Replacing the long-range repulsion in a 12-dot piece of the triangular lattice by a short-range lower bound

The dots, with one orbital each, lie on a triangular grid:

         1
   2   3   4   5
 6   7   8   9  10
  11          12

The 21 nearest-neighbour bonds are 2–3–4–5, 6–7–8–9–10, 1–3, 1–4, 2–6, 2–7, 3–7, 3–8, 4–8, 4–9, 5–9, 5–10, 6–11, 7–11, 9–12 and 10–12. The Hamiltonian is H = −t Σ hᵢⱼ + U Σ nᵢ↑nᵢ↓ + Σ Vᵢⱼnᵢnⱼ, where hᵢⱼ = Σσ (c†ᵢσ cⱼσ + h.c.) hops along a bond. Here t = 1 and U = 6, so energies are in units of t. The last sum has each pair of dots once. At r spacings apart, Vᵢⱼ is 3/r rounded to 0.01.

E₀ is the lowest energy of this finite extended Hubbard model with four electrons. How much of the repulsion can a short-range model keep, while staying below it as an operator?

Bounds are rounded outwards (lower ones down, upper ones up), and the uniform repulsion W is rounded down. Errors come from the printed numbers.

Up to one-body terms the repulsion is ½Σᵢⱼ Vᵢⱼnᵢnⱼ, with Vᵢᵢ = U. Some of its rows are:
dot 1: 6.00, 1.73, 3.00, 3.00, 1.73, 1.13, 1.50, 1.73, 1.50, 1.13, 1.00, 1.00
dot 2: 1.73, 6.00, 3.00, 1.50, 1.00, 3.00, 3.00, 1.73, 1.13, 0.83, 1.73, 0.87
dot 3: 3.00, 3.00, 6.00, 3.00, 1.50, 1.73, 3.00, 3.00, 1.73, 1.13, 1.50, 1.13
dot 6: 1.13, 3.00, 1.73, 1.13, 0.83, 6.00, 3.00, 1.50, 1.00, 0.75, 3.00, 0.83
dot 7: 1.50, 3.00, 3.00, 1.73, 1.13, 3.00, 6.00, 3.00, 1.50, 1.00, 3.00, 1.13
dot 8: 1.73, 1.73, 3.00, 3.00, 1.73, 1.50, 3.00, 6.00, 3.00, 1.50, 1.73, 1.73

Put xᵢ = nᵢ − ρᵢ, with ρ = (0.15, 0.35, 0.3, 0.3, 0.35, 0.45, 0.4, 0.17, 0.4, 0.45, 0.34, 0.34) rounded from the symmetry-averaged density of H's numerical ground state and adjusted so that Σxᵢ = 0; all eigenvalues below are on such neutral vectors. If V − W is positive semidefinite on them, dropping ½x·(V − W)x can only lower the energy. This is Onsager's argument, and it leaves the repulsion W and a one-body potential. The simpler model's ground state, tried in the full H, also gives an upper bound. A uniform on-site W can be as large as V's least eigenvalue, 1.917, whose charge pattern is (0.00, 0.28, −0.55, 0.55, −0.28, −0.24, 0.24, 0.00, −0.24, 0.24, 0.004, −0.004). With W = 1.91, the dropped term's mean in H's numerical ground state is spread over V's eigenvectors as follows.

eigenvalue v | ⟨x²⟩ along it | ½(v − 1.91)⟨x²⟩
1.917 | 0.3363 | 0.001
1.951 | 0.2887 | 0.006
2.242 | 0.3071 | 0.051
2.307 | 0.3666 | 0.073
2.491 | 0.3346 | 0.097
3.136 | 0.3442 | 0.211
3.959 | 0.2445 | 0.250
4.489 | 0.2554 | 0.329
4.936 | 0.2080 | 0.315
7.322 | 0.1549 | 0.419
10.902 | 0.0640 | 0.288

A small semidefinite program then chooses, for each of two ranges, a W that is positive semidefinite on neutral vectors and makes that mean nearly least, and V − W ⪰ 0 is checked exactly after rounding. The table has one entry of each symmetry class where some W isn't 0.

dot or pair | V | W on-site | W up to one bond
1 | 6.00 | 3.04 | 3.85
2 | 6.00 | 1.80 | 3.34
3 | 6.00 | 1.80 | 3.47
6 | 6.00 | 2.23 | 4.27
7 | 6.00 | 1.89 | 3.75
8 | 6.00 | 1.93 | 3.36
11 | 6.00 | 2.68 | 4.54
1–3 | 3.00 | 0 | 1.09
2–3 | 3.00 | 0 | 0.76
2–6 | 3.00 | 0 | 0.92
2–7 | 3.00 | 0 | 0.76
3–4 | 3.00 | 0 | 0.87
3–7 | 3.00 | 0 | 0.78
3–8 | 3.00 | 0 | 0.96
6–7 | 3.00 | 0 | 1.16
6–11 | 3.00 | 0 | 1.53
7–8 | 3.00 | 0 | 0.94
7–11 | 3.00 | 0 | 1.29

Each interacting model's energy is certified by Cholesky factorization in every spin sector, in about 2.4 s. The best determinant found, which breaks spin symmetry with |n↑ − n↓| up to 0.19, gives −1.637, which is 0.513 above the last row's upper bound. Errors are measured from that bound, as shares of this correlation energy.

W | largest eigenvalue of V − W | dropped term's mean in H's state | Σ⟨nᵢ↑nᵢ↓⟩ in the simpler model | E₀ ≥ | E₀ ≤ | lower bound's error
none (Hartree) | 10.90 | 4.814 | 0.34 | −7.465 | −1.319 | 1036%
uniform on-site | 8.99 | 2.040 | 0.22 | −4.398 | −1.863 | 438%
on-site | 8.80 | 1.754 | 0.22 | −4.079 | −1.914 | 376%
up to one bond | 4.14 | 0.434 | 0.17 | −2.608 | −2.123 | 89%
all of V | 0.00 | 0.000 | 0.17 | −2.151 | −2.150 | –

Cutting V off in the fluctuations x, while keeping the one-body potential, isn't safe. Taking U alone or U and the bonds' Vᵢⱼ as W leaves least eigenvalues of −4.08 and −4.55 in V − W, and gives energies of about 1.560 and −1.844, both above E₀.